Weighted clusters for the spin-1/2 Heisenberg model on a partly triangle-decorated Shastry–Sutherland lattice, J = (1, 0.3, 0.5)

Spins 1/2 sit on the infinite Shastry–Sutherland lattice with an extra site joined to both ends of each bond of one kind. Its 2D cell has six sites (A1 to A4, B1, B2), and A2(0,1) is A2 shifted by (0,1) cells. Each cell's 14 bonds form three symmetry classes:
class 1, J₁ = 1: A1–A2, A1–A2(0,1), A1–A3, A1–A3(−1,0), A2–A4, A2–A4(−1,0), A3–A4, A3–A4(0,1) (original bonds, making a connected net)
class 2, J₂ = 0.3: A1–A4(−1,1), A2–A3 (original bonds, making dimers)
class 3, J₃ = 0.5: A1–B2, A2–B1, A3–B1, A4–B2(1,−1) (making three-site paths)
H = Σ J Sᵢ·Sⱼ counts each bond once, with ħ = 1. Bound the ground-state energy per site, e.

Bounds are rounded outwards (lower ones down, upper ones up). Gaps and percentages come from the printed numbers.

Let c₁, c₂, c₃ be the means of ⟨S·S⟩ over each class. Then e = (4/3)c₁ + 0.1 c₂ + (1/3)c₃. Adding angular momenta shows 4c₁ + c₃ ≥ −7/4 on a five-arm star (A1, A2, A3, B2, A2(0,1), A3(−1,0)), 2c₁ + c₂ ≥ −3/4 on a triangle (A1, A2, A3) and c₂ + 2c₃ ≥ −3/4 on a triangle (A1, B2, A4(−1,1)). Multiplying by 22/75, 0.08 and 0.02 and summing gives e ≥ −0.5884.

Any state bounds e from above. These repeat a unit along the given cell vectors, perhaps with commuting or disjoint gates on top, so that interval arithmetic can evaluate them on the infinite lattice.
optimized unit | repeated by | e ≤
six unentangled spins | (1,0) (0,1) | −0.3916
six spins with 14 commuting gates exp(−iθSᶻSᶻ), one a bond, in local axes | (1,0) (0,1) | −0.4927
one 16-site and two 1-site clusters | (1,1) (1,−2) | −0.4698
one 12-site cluster joined by two 4-site gates | (1,0) (0,2) | −0.5015

For Anderson's cluster bound, spread one cell's total couplings, 8 for c₁, 0.6 for c₂ and 2 for c₃, over the matching terms in a cluster, to make an operator W. Averaged over its symmetry copies, ⟨W⟩ = 6e in the ground state, so e ≥ λ/6 for its lowest eigenvalue λ. The weights can be tuned, and other terms added with weights that cancel over equivalent places, since neither changes that average. These are six of 50 clusters tried with tuned weights, each the best trade-off of bound and simplicity in its size range, except III, picked as a weaker contrast:
I, a triangle with three of its six neighbours: A1, B2, A4(−1,1), A3(−1,0), A2(0,1), A2(−1,1)
II, a triangle with five of its six neighbours: A1, B2, A4(−1,1), A3(−1,0), A2(0,1), A2(−1,1), A3(−1,1), A2
III, a class-2 bond with four of its seven neighbours and two further sites: A1, A4(−1,1), A2, A3, A2(−1,1), A3(−1,1), B1, B1(−1,1)
IV, B1 with its two neighbours and eight further sites: B1, A2, A3, A1, A4, A1(1,0), A1(0,−1), A4(−1,0), A4(0,1), B2(1,0), B2(0,−1)
V, B1 with its two neighbours and ten further sites: B1, A2, A3, A1, A4, A1(1,0), A1(0,−1), A4(−1,0), A4(0,1), A2(1,0), A2(0,1), A3(−1,0), A3(0,−1)
VI, B1 with its two neighbours and twelve further sites: B1, A2, A3, A1, A4, A1(1,0), A1(0,−1), A4(−1,0), A4(0,1), B2(1,0), B2(0,−1), A2(1,0), A2(0,1), A3(−1,0), A3(0,−1)

The table has certified lower bounds on e, with the number of free weights in brackets. The gap is from a row's best bound to the best trial state's energy, relative to that energy's magnitude, 0.5015.
cluster | sites | bonds by class | equal weights | tuned weights | added pair terms | added four-site terms | gap | seconds
I | 6 | 5+1+2 | −0.6321 | −0.6035 (5) | −0.6035 (6) | −0.6035 (15) | 20% | 0.1
II | 8 | 7+2+2 | −0.5731 | −0.5566 (8) | −0.5505 (17) | −0.5505 (122) | 9.8% | 0.7
III | 8 | 4+3+4 | −0.8170 | −0.7147 (1) | none free | none free | 43% | 0.3
IV | 11 | 8+3+6 | −0.5843 | −0.5494 (3) | −0.5471 (4) | −0.5471 (6) | 9.1% | 0.4
V | 13 | 16+3+2 | −0.6294 | −0.5484 (4) | −0.5431 (10) | not run | 8.3% | 1
VI | 15 | 16+3+6 | −0.5992 | −0.5464 (5) | −0.5394 (14) | not run | 7.6% | 15
On VI, tuned weights close 54% of the gap from −0.5992 and added pair terms 7.2%. The 6 sites of I beat the 8 of III by 0.1112.

Number the sites of IV from 1 to 11. Each row's terms share its weight evenly.
for | terms | equal weight | mean in a ground state of that W | tuned weight
c₁ | 2–4, 2–5, 3–4, 3–5 | 4 | −0.349 | 3.85
c₁ | 2–7, 2–8, 3–6, 3–9 | 4 | −0.370 | 4.15
c₂ | 2–3 | 0.2 | 0.171 | −0.46
c₂ | 6–9, 7–8 | 0.4 | 0.250 | 1.06
c₃ | 1–2, 1–3 | 2/3 | −0.212 | 1.88
c₃ | 6–10, 7–11, 8–11, 9–10 | 4/3 | −0.465 | 0.12
Equal weights let c₃ be −0.465 on 6–10 but −0.212 on the equivalent 1–2. Tuning gives these two terms the weights 0.030 and 0.94, and both means become −0.339 in a mixture of the tuned W's lowest states. For total Sᶻ = 1/2, 3/2, 5/2, 7/2, 9/2, W's lowest levels are −3.2976, −3.2976, −3.2667, −3.2275, −0.6108, and no other sector goes below the least of them. With these rounded weights, interval Cholesky factorization proves W ≥ −3.2976, so e ≥ −0.5496. The table's −0.5494 comes from a separate certificate, with the weights tuned to seven decimals.

That optimum still tells apart operators that the lattice makes equivalent. Added terms equalize the set below.
added terms | mean beforehand | weight
S·S on 1–4, 1–5 | 0.250 | 1.39
S·S on 2–11, 3–10 | 0.230 | −1.39
The six earlier weights are now 3.95, 4.05, −0.42, 1.02, 2.02, −0.02. With this rounding, W ≥ −3.2827, so e ≥ −0.5472, a gain of 0.0024. The table's −0.5471 comes from a separate certificate, with the weights tuned to seven decimals.

The best lower bound is the table's entry for VI with added pair terms, whose certificate isn't printed. So −0.5394 ≤ e ≤ −0.5015, which is 0.1099 to 0.1478 below the unentangled state's −0.3916. Diagonalizing 18 sites with periods (1,1) (1,−2) gives an uncertified −0.5305.
uncertified mean | optimum of cluster VI | best trial state | difference × coefficient in e
c₁ | −0.3336 | −0.3187 | 0.0199
c₂ | 0.2189 | 0.2084 | −0.0011
c₃ | −0.3493 | −0.2925 | 0.0189
The last column adds up to 0.0377, which differs from cluster VI's gap of 0.0379 owing to rounding.

Retuning cluster V, without added terms, at other values of J₂ gives these bounds, beside its uncertified means:
J₂ | e ≥ | c₁ | c₂ | c₃
−0.3 | −0.5920 | −0.34 | 0.22 | −0.36
−0.1 | −0.5772 | −0.34 | 0.22 | −0.36
0.1 | −0.5626 | −0.34 | 0.22 | −0.36
0.5 | −0.5345 | −0.34 | 0.20 | −0.36
0.7 | −0.5212 | −0.34 | 0.19 | −0.35
1.1 | −0.4973 | −0.33 | 0.16 | −0.34
Used as a trial state at another J₂, the original ground state has energy e + ((1/3)c₂)(J₂ − 0.3), which can't be below that row's bound. Since e ≤ −0.5015, J₂ = 1.1 gives c₂ ≥ (−0.4973 + 0.5015)/(4/15) ≥ 0.015.